Ground state of 10 particles with the inverse-cube repulsion 1/r³ on an open cylinder

10 identical classical particles lie on the cylinder ρ = 1, 0 ≤ z ≤ 8 (ρ is the distance from the z axis). Each of the 45 pairs adds v = 1/r³, with r the straight-line distance. Enclose the lowest energy E₀ over all configurations.

Bounds, including the cost of any other n, are rounded outwards (lower ones down, upper ones up). Gaps come from the printed bounds.

The tangent in r² at r = 6.15 gives v ≥ 0.010747 − 0.0001705r² (rounded outwards). All points lie in a ball of squared radius 17, so Σ_pairs r² ≤ 1700, and E₀ ≥ 0.19. A regular 10-gon at ρ = 1 has the distances 0.618, 1.176, 1.618, 1.902, 2. Unrounded, they give v = 4.24, 0.616, 0.236, 0.145, 0.125, so E₀ ≤ 53.0.

The best of 600 numerical descents (point group D2h), with its particles grouped by place on the meridian, and with distances and energies from the unrounded positions:
particles | ρ | z | azimuths φ (°) | nearest r | Σv within
2 | 1 | 0 | 0 180 | 2 | 0.125000
2 | 1 | 1.936 | 90 270 | 2 | 0.125000
2 | 1 | 4 | 0 180 | 2 | 0.125000
2 | 1 | 6.064 | 90 270 | 2 | 0.125000
2 | 1 | 8 | 0 180 | 2 | 0.125000
Pairs between rows add 0.290235 (1 with 2), 0.053611 (1 with 3), 0.016569 (1 with 4), 0.007473 (1 with 5), 0.255395 (2 with 3), 0.049159 (2 with 4), 0.016569 (2 with 5), 0.255395 (3 with 4), 0.053611 (3 with 5), 0.290235 (4 with 5). The total, verified and rounded up, gives E₀ ≤ 1.91326.

Let K(x, x′) = Σ_m K_m(s, s′) cos m(φ − φ′), s being the place on the meridian. If each K_m is a positive semidefinite form in a few functions of s, then Σ_ij K, with i = j included, is a sum of squares. Subtracting it and sharing the one-body terms among the pairs gives E₀ ≥ 45 min [v − 2K(x, x′) + W(x) + W(x′)] with W = −K(x, x)/9. With functions adapted to the trial configuration above, a semidefinite program picks K at sampled positions, and the minimum is then bounded rigorously on small cells that cover all positions. Its dual, the relaxed optimum, is a pair distribution that no configuration need have. The table gives its (uncertified) particle count and mean z in zones cut midway between the rows above. Gaps are relative to 10a|v′(a)| = 3.75, with a = 2.00 the median nearest distance.
functions for m = 0, 1, … | relaxed optimum | lower bound | gap | seconds
5 1 | 2.16 at ≈0, 1.73 at 1.67, 2.26 at 4.02, 1.71 at 6.36, 2.14 at 8 | 1.329 | 16% | 4.7
6 4 | 2.63 at 0.03, 1.99 at 2.54, 0.75 at 4.01, 1.99 at 5.44, 2.64 at 7.97 | 1.689 | 6.0% | 4.4
8 6 4 | 2.28 at ≈0, 1.83 at 2.05, 1.79 at 4, 1.83 at 5.96, 2.27 at 8 | 1.8754 | 1.0% | 6.4
11 9 7 5 | 2.21 at ≈0, 1.89 at 2.04, 1.81 at 4, 1.89 at 5.96, 2.2 at 8 | 1.8944 | 0.50% | 5.9
13 12 12 10 7 3 | 2.18 at ≈0, 1.91 at 2.04, 1.83 at 4, 1.9 at 5.96, 2.18 at 8 | 1.90305 | 0.27% | 14

Of the best kernel's gap of 0.01021 (with shares from unrounded values), 76% is the trial's Σ_ij K, led by m = 0 (41%), m = 4 (28%) and m = 2 (7%). Passing from sampled positions to whole cells loses 10%, and the rest is pairs above the minimum.

The number n of particles with 1 < z < 7 is 6 in the trial and 5.64 in the best kernel's relaxed optimum. Once n is fixed, pairs with two, one or no particles there can have separate minima. For n = 6 a new kernel gives 15 × 0.05005598 + 24 × 0.04105212 + 6 × 0.02940168 ≥ 1.91250. One more kernel is made for n = 0 to 5 together and one for n = 7 to 10 together (31 s in all), and each n takes the best bound from any kernel, the earlier ones included:
n | E, at least
0 to 3 | 2.01155
4 | 1.96417
5 | 1.91646
6 | 1.91250
7 | 2.02716
8 | 2.15891
9 to 10 | 2.26454
Every ground state thus has n = 6, and any other n costs at least 0.0032 more. In all, 1.91250 ≤ E₀ ≤ 1.91326, a gap of 0.020% against the tangent's 46%.